A ground-state bootstrap for a spin-½ chain with YXY and XZ terms

Each site n ∈ ℤ has a spin ½, with Pauli matrices Xₙ, Yₙ, Zₙ, and

H = Σₙ [YₙXₙ₊₁Yₙ₊₂ + 2 XₙZₙ₊₁].

Without a trial state, bound ⟨YₙXₙ₊₁Yₙ₊₂⟩ and the energy per site, e, in every translation-invariant ground state.

Bounds are rounded outwards (lower ones down, upper ones up). Widths and percentages come from the printed bounds.

A ground state is stationary and no local operator A can lower its energy, so ⟨[H, A]⟩ = 0 and ⟨A†[H, A]⟩ ≥ 0. Here

[H, Xₙ] = 2i(2Xₙ₋₁Yₙ − Yₙ₋₂Xₙ₋₁Zₙ − ZₙXₙ₊₁Yₙ₊₂),
[H, Yₙ] = 2i(−2Xₙ₋₁Xₙ + 2ZₙZₙ₊₁ + Yₙ₋₁ZₙYₙ₊₁),
[H, Zₙ] = 2i(−2YₙZₙ₊₁ + Yₙ₋₂Xₙ₋₁Xₙ − Yₙ₋₁YₙYₙ₊₁ + XₙXₙ₊₁Yₙ₊₂).

A semidefinite program over locally translation-invariant density matrices on four spins gives only ⟨YₙXₙ₊₁Yₙ₊₂⟩ ≥ −1. Each line adds one equation, or the real part of one inequality, rescaled and with its strings translated to the origin. It was picked for its gain and brevity, from up to 12 violated ones tried at that step. Its value at the previous optimum and the program's new bound follow. Any last steps that gained almost nothing are left out.
- A = Y₁ − iZ₁Z₂: ⟨8X₁Z₂ + 3Y₁X₂Y₃⟩ ≤ −4 (was −3.00), and now ⟨YₙXₙ₊₁Yₙ₊₂⟩ ≥ −0.983.

Starting afresh from ⟨YₙXₙ₊₁Yₙ₊₂⟩ ≤ 1:
- A = 3Z₁ + iY₁Z₂: ⟨24X₁Z₂ + 29Y₁X₂Y₃ − 6Z₁Y₂Y₃⟩ ≤ −12 (was 29.00), and now ⟨YₙXₙ₊₁Yₙ₊₂⟩ ≤ 0.260.
- A = Z₁X₂: ⟨Y₁X₂Y₃⟩ ≤ 0 (was 0.26), and now ⟨YₙXₙ₊₁Yₙ₊₂⟩ ≤ 0.001.

Starting afresh from e ≤ 1.733:
- A = Z₁ + iY₁Z₂: ⟨8X₁Z₂ + 5Y₁X₂Y₃ − 2Z₁Y₂Y₃⟩ ≤ −4 (was 8.49), and now e ≤ −0.675.
- A = Y₁ − iZ₁Z₂: ⟨8X₁Z₂ + 3Y₁X₂Y₃⟩ ≤ −4 (was −1.83), and now e ≤ −0.900.
- A = Z₁X₂: ⟨Y₁X₂Y₃⟩ ≤ 0 (was 0.40), and now e ≤ −0.999.

The state may be averaged over complex conjugation, which settles many equations. With the remaining ones that fit the window (for single strings A within it), and the inequalities of all A on k adjacent spins, the bounds are as follows. Widths are those of e, relative to the estimate |e| ≈ 1.58752 from the trial state below.

spins | k | equations | ⟨YₙXₙ₊₁Yₙ₊₂⟩ | e | width / |e| | time
3 | 1 | 1 | −1 to 0.472 | −2.122 to 0.001 | 134% | 0.05 s
4 | 2 | 6 | −0.978 to 0.001 | −1.733 to −1.131 | 38% | 0.1 s
5 | 3 | 28 | −0.776 to −0.120 | −1.6649 to −1.231 | 27% | 1 s
6 | 3 | 120 | −0.769 to −0.135 | −1.621 to −1.246 | 24% | 23 s

A matrix-product state of bond dimension 32 has ⟨YₙXₙ₊₁Yₙ₊₂⟩ = −0.5616 and proves e ≤ −1.58752. On five spins:

conditions | ⟨YₙXₙ₊₁Yₙ₊₂⟩
equations only | −0.796 to 0.796
equations, k = 1 | −0.796 to 0.354
equations, k = 2 | −0.796 to 0.001
equations, k = 3 | −0.776 to −0.120
e ≤ −1.58752 only | −0.775 to −0.269
equations, k = 3, e ≤ −1.58752 | −0.687 to −0.320

The interval from commutators, of width 0.656, is 1.3 times wider than the one from the trial energy, of width 0.506. On five spins positivity alone gives e ≥ −1.6937, and commutators raise that to −1.6649, closing about 27% of its gap to −1.58752. Without a trial state, the best bounds are −0.769 ≤ ⟨YₙXₙ₊₁Yₙ₊₂⟩ ≤ −0.135 and −1.621 ≤ e ≤ −1.246. They come from the first table's row for six spins. The programs' certificates are not printed.